Stability against breakup of a biexciton with hole masses 10 and 1 and electron masses 5 and 3

Four point charges move in continuous three-dimensional space, with H = Σ pᵢ²/2mᵢ + Σᵢ<ⱼ qᵢqⱼ/rᵢⱼ and ħ = 1. Particles 1 to 4 have charges +1, −1, −1, +1 and masses 10, 5, 3, 1. E is the bottom of the spectrum, at zero total momentum. Labels such as 12 name groups of particles. Is there a bound state, and by how much?

All bounds are rounded outwards (lower ones down, upper ones up). Percentages come from the printed numbers and, except the first trial function's, are rounded down.

By the HVZ theorem the continuum starts at the lowest breakup into two fragments. A trial energy proves binding only against lower bounds on those. A fragment with no attraction counts as 0, and a pair with attraction −g/r and ν = 1/mᵢ + 1/mⱼ has −g²/(2ν). Triples are bounded below by a verified local energy (Barta) or by their pairs. Upper bounds come from Gaussians or from their own breakups. Rounded outwards:
12: g = 1, ν = 0.3, energy [−1.666667, −1.666666]
13: g = 1, ν = 13/30, energy [−1.153847, −1.153846]
24: g = 1, ν = 1.2, energy [−0.416667, −0.416666]
34: g = 1, ν = 4/3, energy −0.375
123: [−1.669700, −1.666666], not shown to be below its pair 12
124: [−1.669220, −1.666666], not shown to be below its pair 12
134: [−1.155440, −1.153846], not shown to be below its pair 13
234: [−0.431320, −0.428957], at least 2.9% below its pair 24

The breakups are:
fragments | their charges | energy
12 + 34 | 0, 0 | [−2.041667, −2.041666]
124 + 3 | +1, −1 | [−1.669220, −1.666666]
123 + 4 | −1, +1 | [−1.669700, −1.666666]
13 + 24 | 0, 0 | [−1.570514, −1.570512]
134 + 2 | +1, −1 | [−1.155440, −1.153846]
234 + 1 | −1, +1 | [−0.431320, −0.428957]
14 + 23 | +2, −2 | 0
The lowest is 12 + 34.

A first trial function is exp(−Σ aᵢⱼrᵢⱼ²), with a₁₂ = 3.1, a₁₃ = 0.010, a₂₄ = 0.0017, a₃₄ = 0.16 and the rest zero. Its kinetic energy is (3/2)Σaν ≈ (3/2)(3.1 × 0.3 + 0.010 × 13/30 + 0.0017 × 1.2 + 0.16 × 4/3) ≈ 1.725. Each ⟨1/r⟩ is √(8/(πΩ)), where Ω is the pair's resistance in a network of conductances aᵢⱼ: Ω₁₂ = 0.3224, Ω₁₃ = 85.61, Ω₁₄ = 90.00, Ω₂₃ = 85.84, Ω₂₄ = 90.23, Ω₃₄ = 6.194. The potential energy is −2.810 − 0.1725 + 0.1682 + 0.1722 − 0.1680 − 0.6412 ≈ −3.451. The total, about −1.726, is 15% short of −2.041667.

Sums of such Gaussians, with every aᵢⱼ locally optimized as a random search adds terms, under a growing cap on their widths, give in ball arithmetic the upper bounds U. Margins are relative, and rounded down.
Gaussians | U | margin below −2.041667 | seconds
1 | −1.7296 | −15.3% | 0.06
3 | −1.9761 | −3.22% | 0.3
8 | −2.0348 | −0.337% | 0.7
20 | −2.040911 | −0.0371% | 1.6
60 | −2.041538 | −0.00632% | 3.1
200 | −2.041603 | −0.00314% | 11

The best U stays 6.3×10⁻⁵ above the fragments' upper bound, with ⟨r₂₄⟩ = 75 in the last trial state. So no binding is found, though these bounds don't exclude it. A separate splitting of H into triples gives E ≥ −2.1673, so the binding energy is at most 0.126.